Bounds on the lowest ²Σ⁺ and ⁴Σ⁺ levels of Li₂He⁵⁺ (line with spacings R and 3R/2, R = 1 bohr)

Three electrons move in the continuum around fixed nuclei: He, Li(1) and Li(2) lie on a line in that order, with spacings R and 3R/2, where R = 1. In atomic units Ĥ = h₁ + h₂ + h₃ + 1/r₁₂ + 1/r₁₃ + 1/r₂₃, with h = −∇²/2 − 2/r_He − 3/r_Li(1) − 3/r_Li(2). Energies omit the nuclear repulsion, 6/1 + 9/1.5 + 6/2.5 = 14.4. The point group is C∞v, of whose rotations about the z axis only multiples of 45° are used to sort the states. In each of the sectors ²Σ⁺ (totally symmetric) and ⁴Σ⁺, the levels are E₀ ≤ E₁ ≤ …, with each multiplet counted once. Enclose E₀.

Bounds are rounded outwards (lower ones and ρ down, upper ones up). Percentage gaps come from the printed numbers.

The simplest bound unites the centres. With the hydrogen-like g_A = −∇²/2 − 8/r_A, h = (1/4)g_He + (3/8)g_Li(1) + (3/8)g_Li(2), so dropping the repulsion and filling each g's shells gives at least −72 for doublets (1s² 2s) and −48 for quartets (1s 2s 2p). The states of h below −1.67 are counted by the eigenvalues above 1 of its Birman–Schwinger kernel. Expanding that in 1950 Sturmians, with a bound on the rest, shows that eigenvalue number 26 is at most 0.975, so there are only 25: 9×σ + 5×π + 2×δ + φ. Gaussian orbitals |i⟩ approximate those, and 2×σ + 2×π more allow for correlation. Bounds on their residuals prove h ≥ Σ eᵢ|i⟩⟨i| − 1.67(1 − P), where P projects on all 31. These are the main ones used below, with their radius about the centre of charge, their mean inverse distance from each kind of centre (which shows where they sit) and their e:

orbital | √⟨r²⟩ | ⟨1/r_He⟩ | ⟨1/r_Li(1)⟩ | ⟨1/r_Li(2)⟩ | e
1σ | 0.702 | 1.07 | 2.88 | 0.72 | −8.579
2σ | 1.25 | 0.49 | 0.81 | 2.88 | −7.295
3σ | 1.36 | 2.11 | 1.23 | 0.57 | −5.469
1π | 1.28 | 0.71 | 1.00 | 0.66 | −4.236
4σ | 1.5 | 0.61 | 1.09 | 0.89 | −3.713
5σ | 2.0 | 0.54 | 0.64 | 0.83 | −3.092
6σ | 2.0 | 0.72 | 0.61 | 0.75 | −2.669
1δ | 2.0 | 0.50 | 0.61 | 0.50 | −2.607
1φ | 2.8 | 0.37 | 0.41 | 0.37 | −1.714

Without repulsion a configuration has its bare energy, the sum of its e. Bazley's projection restores part of the repulsion: by Cauchy–Schwarz, 1/r₁₂ is at least the operator that is (Q r₁₂ Q)⁻¹ on a set Q of orbital pairs and 0 elsewhere. One use of it is to split Ĥ into pairs, as half the sum of hᵢ + hⱼ + 2/rᵢⱼ. Each term is then above −14.593 (³Σ⁺) as a triplet and −14.770 (¹Σ⁺) as a singlet. That gives (3/4)(−14.593 − 14.770) ≥ −22.023 for doublets, which have on average 3/2 pairs of each kind, and (3/2)(−14.593) ≥ −21.890 for quartets, whose three pairs are all triplets. With the three projected repulsions kept together, a state with an electron outside P is only known to lie above the other two electrons' bound plus that electron's −1.67. That is a ceiling on the bounds, at −15.739 − 1.67 = −17.409 for doublets and −15.225 − 1.67 = −16.895 for quartets. With all pairs in Q, the sectors with the lowest bounds are:

sector | lowest configuration | bare | configurations | E₀ ≥
²Σ⁺ | (1σ)² 2σ | −8.579 − 8.579 − 7.295 = −24.453 | 1162 | −21.602
²Π | (1σ)² 1π | −8.579 − 8.579 − 4.236 = −21.394 | 1676 | −18.473
²Δ | (1σ)² 1δ | −8.579 − 8.579 − 2.607 = −19.765 | 1212 | ceiling
²Φ | (1σ)² 1φ | −8.579 − 8.579 − 1.714 = −18.872 | 804 | ceiling
⁴Σ⁺ | 1σ 2σ 3σ | −8.579 − 7.295 − 5.469 = −21.343 | 463 | −19.369
⁴Π | 1σ 2σ 1π | −8.579 − 7.295 − 4.236 = −20.110 | 766 | −18.069
⁴Δ | 1σ 2σ 1δ | −8.579 − 7.295 − 2.607 = −18.481 | 548 | ceiling
⁴Φ | 1σ 2σ 1φ | −8.579 − 7.295 − 1.714 = −17.588 | 354 | ceiling
⁴Σ⁻ | 1σ (1π)² | −8.579 − 4.236 − 4.236 = −17.051 | 408 | ceiling

The next bare energies in ²Σ⁺ are 1σ (2σ)² at −23.169, (1σ)² 3σ at −22.627 and 1σ 2σ 3σ at −21.343. The next bare energies in ⁴Σ⁺ are 1σ 2σ 4σ at −19.587, 1σ 2σ 5σ at −18.966 and 1σ 2σ 6σ at −18.543. With Q limited to pairs of the lowest orbitals (38 s in all), the ceiling and the first two levels' bounds are:

orbitals | ²Σ⁺ ceiling | E₀ ≥ | E₁ ≥ | ⁴Σ⁺ ceiling | E₀ ≥ | E₁ ≥
2 | −17.547 | −21.836 | −21.347 | −16.935 | −20.735 | −18.979
3 | −17.511 | −21.790 | −20.566 | −16.919 | −19.471 | −18.963
5 | −17.504 | −21.782 | −20.565 | −16.919 | −19.471 | −18.963
8 | −17.478 | −21.728 | −20.519 | −16.914 | −19.445 | −18.337
12 | −17.476 | −21.705 | −20.466 | −16.903 | −19.415 | −17.708
18 | −17.462 | −21.686 | −20.456 | −16.902 | −19.395 | −17.685
25 | −17.460 | −21.679 | −20.448 | −16.900 | −19.390 | −17.681
28 | −17.440 | −21.650 | −20.427 | −16.897 | −19.377 | −17.670
31 | −17.409 | −21.602 | −20.395 | −16.895 | −19.369 | −17.657

For a normalized ψ of K symmetrized correlated Gaussians, λ = ⟨Ĥ⟩ is an upper bound and r = (Ĥ − λ)ψ is the residual. If λ < ρ ≤ E₁, then (Ĥ − E₀)(Ĥ − ρ) ≥ 0, which gives Temple's E₀ ≥ λ − ‖r‖²/(ρ − λ). Even with half its kinetic energy, h is certified to stay above −14.4. So with T the electrons' kinetic energy and any s > 0, Ĥ + c ≥ (T + s)/2 for c = 43.2 + s/2. Dividing the product by Ĥ + c discounts the residual's short wavelengths, and gives the weighted bound E₀ ≥ λ − μ(ρ + c)/(ρ − λ) for a certified μ ≥ 2⟨r|(T + s)⁻¹|r⟩. Both norms are rounded up far enough to cover the rounding of λ.

²Σ⁺ has ρ = −20.395, s = 10 and c = 48.2:

K | λ | ‖r‖² | μ | Temple's bound | weighted bound | seconds
4 | −21.009 | 58.6 | 0.620 | −116.5 | −49.086 | 0.4
8 | −21.242 | 41.7 | 0.248 | −70.5 | −29.384 | 0.8
16 | −21.341 | 29.9 | 0.121 | −53.0 | −24.898 | 1.6
32 | −21.393 | 17.1 | 0.0413 | −38.6 | −22.544 | 4.3
64 | −21.411 | 11.0 | 0.0135 | −32.3 | −21.781 | 13
128 | −21.4162 | 5.72 | 0.00343 | −27.02 | −21.5096 | 48
256 | −21.4175 | 3.10 | 0.000769 | −24.45 | −21.4385 | 180

In the last row ρ − λ = 1.0225, so the weighted bound subtracts 0.000769·27.805/1.0225 ≤ 0.0210.

⁴Σ⁺ has ρ = −17.657, s = 10 and c = 48.2:

K | λ | ‖r‖² | μ | Temple's bound | weighted bound | seconds
4 | −18.871 | 54.6 | 0.615 | −63.9 | −34.344 | 0.2
8 | −19.110 | 40.2 | 0.273 | −46.8 | −24.849 | 0.4
16 | −19.227 | 27.6 | 0.107 | −36.9 | −21.309 | 1.1
32 | −19.271 | 17.2 | 0.0331 | −30.0 | −19.898 | 3.4
64 | −19.285 | 9.55 | 0.00917 | −25.16 | −19.458 | 11
128 | −19.2887 | 4.75 | 0.00193 | −22.20 | −19.3249 | 44
256 | −19.28951 | 2.31 | 0.000402 | −20.71 | −19.29704 | 170

In the last row ρ − λ = 1.63251, so the weighted bound subtracts 0.000402·30.543/1.63251 ≤ 0.00753.

Here are the lower bounds together. In brackets is each one's gap to the best upper bound, relative to the ionization energy (the ion's ground energy, from a separate trial function, less this level's upper bound: −15.637 + 21.417 = 5.780 for ²Σ⁺) and the mean electron repulsion (1.987 for ⁴Σ⁺).

method | ²Σ⁺ | ⁴Σ⁺
united centres | −72 (875%) | −48 (1445%)
bare | −24.453 (53%) | −21.343 (103%)
pairs | −22.023 (10%) | −21.890 (131%)
Bazley, 31 orbitals | −21.602 (3.2%) | −19.369 (4.0%)
Temple | −24.45 (52%) | −20.71 (71%)
weighted | −21.4385 (0.36%) | −19.29704 (0.38%)
E₀ ∈ | [−21.4385, −21.4175] | [−19.29704, −19.28951]

⁴Σ⁺ − ²Σ⁺ is in [2.12046, 2.14899], and the first row whose bound on ⁴Σ⁺ proves that order is "bare". Adding 14.4 for the centres puts ²Σ⁺ above −7.039, at least 4.683 above separated ground-state Li⁺ + Li²⁺ + He²⁺ (at most −(3 − 5/16)² − 9/2 ≤ −11.722, by a screened 1s² trial function). Adding 14.4 for the centres puts ⁴Σ⁺ above −4.898, at least 6.102 above separated ground-state Li²⁺ + Li²⁺ + He⁺ (−9/2 − 9/2 − 2 = −11). The lowest doublet is ²Σ⁺, as the same methods give ²Π ≥ −18.473 and at least −17.409 in every other sector. The lowest quartet is ⁴Σ⁺, as the same methods give ⁴Π ≥ −18.069 and at least −16.895 in every other sector. The last trial functions have these means, which are not bounds (Σ runs over the electrons or their pairs, and equivalent centres are averaged):

state | kinetic energy | r₁₂ | Σ1/rᵢⱼ | Σ1/r_He | Σ1/r_Li(1) | Σ1/r_Li(2)
²Σ⁺ | 11.995 | 1.45 | 2.818 | 2.819 | 5.895 | 4.302
⁴Σ⁺ | 12.860 | 1.81 | 1.987 | 3.643 | 4.798 | 4.152